Exact dimer ground states of a spin-(½, ½, 1, 1) chain with two dimers per cell

Each cell n ∈ ℤ has spins aₙ, bₙ, cₙ and dₙ of lengths ½, ½, 1 and 1 (ħ = 1), in that order. With Tₙ = aₙ + bₙ and Uₙ = cₙ + dₙ,

H = D + λV, D = Σₙ [0.5 Tₙ² + Uₙ²], V = Σₙ [aₙ·Uₙ − bₙ·Uₙ + aₙ₊₁·Uₙ].

Singlets on these dimers have energy 0. Bracket the range −λ₋ ≤ λ ≤ λ₊ in which no state is lower.

Bounds are rounded outwards (lower ones down, upper ones up), but values after ≈ are rounded to the nearest. Percentages come from the printed bounds.

If C is a spin, or a sum of spins, outside a dimer of total spin T, and has length at most ℓ, then −r T²/2 ≤ C·T ≤ ℓ T²/2, with r = 1 for ℓ = ½ and ℓ + 1 otherwise, the triplet being the worst case. H ≥ 0 as long as each dimer's term in D pays for its terms in λV.

For λ > 0, the terms of V, grouped by dimer, obey (aₙ + aₙ₊₁)·Uₙ − bₙ·Uₙ ≥ −(2 + 1/2) Uₙ²/2, so λ₊ ≥ 4/5. H is also the sum of the translates of

0.5 T₂² + 0.7 U₁² + 0.3 U₂² + λ[a₂·U₂ − 1.2 b₁·U₁ + 0.2 b₂·U₂ + a₂·U₁],

which on b₁…d₂ first turns negative at |λ| = 1.2586 for total spin ½, 1.2570 for 3/2, 1.2778 for 5/2 and 1.5620 for 7/2 (and no sooner for any other), so λ₊ ≥ 1.257.

Any state with ⟨λV⟩ < 0 wins once |λ| > ⟨D⟩/|⟨V⟩|. Trial states that gained little or nothing are left out. As a product state that repeats every two cells, couple b₁ + c₁ (spin 3/2) with a₁ to total spin 1, pointing up, so that ⟨a₁·b₁⟩ = −5/12, ⟨a₁·c₁⟩ = −5/6, ⟨bᶻ₁⟩ = 5/12, ⟨cᶻ₁⟩ = 5/6 and ⟨aᶻ₁⟩ = −1/4; couple d₁ + b₂ (spin 3/2) with a₂ to total spin 1, pointing up, so that ⟨d₁·a₂⟩ = −5/6, ⟨a₂·b₂⟩ = −5/12, ⟨dᶻ₁⟩ = 5/6, ⟨bᶻ₂⟩ = 5/12 and ⟨aᶻ₂⟩ = −1/4; couple c₂ with d₂ to a singlet, so that ⟨c₂·d₂⟩ = −2. Per cell this has ⟨D⟩ = 109/36 and ⟨V⟩ = −211/144, so λ₊ ≤ 436/211 ≈ 2.0664. The best state of a finite run, with singlets elsewhere, gives λ₊ ≤ 1.7321 on a₁…d₁ (total spin 1) and 1.2800 on a₁…b₂ (1). The shares printed above for b₁…d₂ are rounded, so its optimized bound below is higher. Sharing each term among its copies in a cluster, equally or optimally, gives these lower bounds on λ₊:

best cluster tried of each length | equal shares | optimized | short of 1.28 by | time
a₁…a₂ | 1.046 | 1.046 | 18% | 0.02 s
c₁…d₂ | 0.9999 | 1.226 | 4.2% | 0.04 s
b₁…d₂ | 1.226 | 1.2579 | 1.7% | 0.08 s
a₁…d₂ | 0.9099 | 1.2726 | 0.58% | 0.2 s
a₁…a₃ | 1.046 | 1.2726 | 0.58% | 0.7 s
a₁…b₃ | 1.163 | 1.2726 | 0.58% | 4 s

So 1.2726 ≤ λ₊ ≤ 1.28. The lower bound comes from the row a₁…d₂, and the upper from the finite run a₁…b₂, by separate certificates that are not printed.

For λ < 0, the terms of −V, grouped by dimer, obey bₙ·Uₙ − (aₙ + aₙ₊₁)·Uₙ ≥ −(1 + 1) Uₙ²/2, so λ₋ ≥ 1. H is also the sum of the translates of

0.5 T₁² + U₁² + λ[a₁·U₁ − b₁·U₁ + a₂·U₁],

which on a₁…a₂ first turns negative at |λ| = 2.7161 for total spin ½, 1.3073 for 3/2, 1.8983 for 5/2 and 7.0000 for 7/2, so λ₋ ≥ 1.307.

As a product state that repeats every cell, couple c₁ + d₁ (spin 2) with b₁ to total spin 3/2, pointing up, so that, for example, ⟨b₁·c₁⟩ = −3/4, ⟨cᶻ₁⟩ = 9/10 and ⟨bᶻ₁⟩ = −3/10; point a₁ up. Per cell this has ⟨D⟩ = 33/5 and ⟨V⟩ = 33/10, so λ₋ ≤ 2. Finite runs give λ₋ ≤ 1.7321 on a₁…d₁ (total spin 1), 1.4382 on a₁…b₂ (1) and 1.3901 on a₁…b₃ (2). Matrix-product states of bond dimension χ give λ₋ ≤ 2.4221/1.8065 ≤ 1.3408 (χ = 4) and 2.4000/1.7950 ≤ 1.3371 (χ = 8). Clusters give these lower bounds on λ₋:

best cluster tried of each length | equal shares | optimized | short of 1.3371 by | time
a₁…a₂ | 1.307 | 1.307 | 2.3% | 0.02 s
d₁…a₃ | 1.307 | 1.307 | 2.3% | 0.03 s
c₁…a₃ | 0.856 | 1.311 | 2.0% | 0.08 s
a₁…d₂ | 1.151 | 1.326 | 0.83% | 0.2 s
a₁…a₃ | 1.307 | 1.3280 | 0.68% | 0.7 s
a₁…b₃ | 1.2999 | 1.3280 | 0.68% | 4 s

So 1.328 ≤ λ₋ ≤ 1.3371. The lower bound comes from the row a₁…a₃, and the upper from the state with χ = 8, by separate certificates that are not printed.